Squares of differential operators for a quartic dispersion

(a) On the line, with p = −i d/dx, let H = p⁴ + 4px²p + p² + 3x². Enclose E₀, the infimum of ⟨H⟩.
(b) As in (a), with H = p⁴ + 4px²p + 4p² + 3x².
(c) As in (a), with H = p⁴ + 4px²p + 6p² + 3x².

Bounds are rounded outwards (lower ones down, upper ones up). Gaps and percentages come from the rounded numbers as printed.

(a) H is real, so take ψ real. Products are reduced by parts: ∫fψψ′ = −½∫f′ψ², ∫fψ′ψ″ = −½∫f′ψ′² and ∫fψψ″ = ∫(½f″ψ² − fψ′²).

The squares
  ‖ψ″ + (1/2)ψ‖² = ⟨p⁴ − p² + 1/4⟩
  4‖xψ′‖² = ⟨4px²p⟩
  2‖ψ′ + (19/16)xψ‖² = ⟨2p² + (361/128)x² − 19/8⟩
  (23/128)‖xψ‖² = ⟨(23/128)x²⟩
add up to ⟨H − 17/8⟩, so E₀ ≥ 17/8 > 2.12.

Mixing xψ′ into the squares does better:
  ‖ψ″ + 2xψ′ + (5/4)ψ‖² = ⟨p⁴ + 4px²p − (9/2)p² − 15/16⟩
  (11/2)‖ψ′ + (8/11)xψ‖² = ⟨(11/2)p² + (32/11)x² − 4⟩
  (1/11)‖xψ‖² = ⟨(1/11)x²⟩
These add up to ⟨H − 79/16⟩, so E₀ ≥ 79/16 > 4.93.

The state e^(−x²/2) has ⟨p⁴⟩ = 3/4, ⟨px²p⟩ = 3/4, ⟨p²⟩ = 1/2 and ⟨x²⟩ = 1/2, so E₀ ≤ 3/4 + 3 + 1/2 + 3/2 = 23/4 = 5.75.

So 4.93 ≤ E₀ ≤ 5.75, a gap of 23% of the height above the least value of H's Weyl symbol (3.51). Numerically (uncertified) E₀ ≈ 5.505. On the same scale the lower bounds 2.12 and 4.93 miss it by 96% and 16%, and the upper by 7.0%.

(b) The squares
  ‖ψ″ + (2/3)ψ‖² = ⟨p⁴ − (4/3)p² + 4/9⟩
  4‖xψ′‖² = ⟨4px²p⟩
  (16/3)‖ψ′ + (3/4)xψ‖² = ⟨(16/3)p² + 3x² − 4⟩
add up to ⟨H − 32/9⟩, so E₀ ≥ 32/9 > 3.55.

Mixing xψ′ into the squares does better:
  ‖ψ″ + 2xψ′ + (4/3)ψ‖² = ⟨p⁴ + 4px²p − (14/3)p² − 8/9⟩
  (26/3)‖ψ′ + (15/26)xψ‖² = ⟨(26/3)p² + (75/26)x² − 5⟩
  (3/26)‖xψ‖² = ⟨(3/26)x²⟩
These add up to ⟨H − 53/9⟩, so E₀ ≥ 53/9 > 5.88.

The state e^(−x²/3) has ⟨p⁴⟩ = 1/3, ⟨px²p⟩ = 3/4, ⟨p²⟩ = 1/3 and ⟨x²⟩ = 3/4, so E₀ ≤ 1/3 + 3 + 4/3 + 9/4 = 83/12 < 6.92.

So 5.88 ≤ E₀ ≤ 6.92, a gap of 22% of the height above the least value of H's Weyl symbol (4.66). Numerically (uncertified) E₀ ≈ 6.663. On the same scale the lower bounds 3.55 and 5.88 miss it by 67% and 17%, and the upper by 5.5%.

(c) The squares
  ‖ψ″ + (1/2)ψ‖² = ⟨p⁴ − p² + 1/4⟩
  4‖xψ′‖² = ⟨4px²p⟩
  7‖ψ′ + (9/14)xψ‖² = ⟨7p² + (81/28)x² − 9/2⟩
  (3/28)‖xψ‖² = ⟨(3/28)x²⟩
add up to ⟨H − 17/4⟩, so E₀ ≥ 17/4 = 4.25.

Mixing xψ′ into the squares does better:
  ‖ψ″ + 2xψ′ + (5/4)ψ‖² = ⟨p⁴ + 4px²p − (9/2)p² − 15/16⟩
  (21/2)‖ψ′ + (11/21)xψ‖² = ⟨(21/2)p² + (121/42)x² − 11/2⟩
  (5/42)‖xψ‖² = ⟨(5/42)x²⟩
These add up to ⟨H − 103/16⟩, so E₀ ≥ 103/16 > 6.43.

The state e^(−x²/4) has ⟨p⁴⟩ = 3/16, ⟨px²p⟩ = 3/4, ⟨p²⟩ = 1/4 and ⟨x²⟩ = 1, so E₀ ≤ 3/16 + 3 + 3/2 + 3 = 123/16 < 7.69.

So 6.43 ≤ E₀ ≤ 7.69, a gap of 24% of the height above the least value of H's Weyl symbol (5.32). Numerically (uncertified) E₀ ≈ 7.317. On the same scale the lower bounds 4.25 and 6.43 miss it by 58% and 17%, and the upper by 7.0%.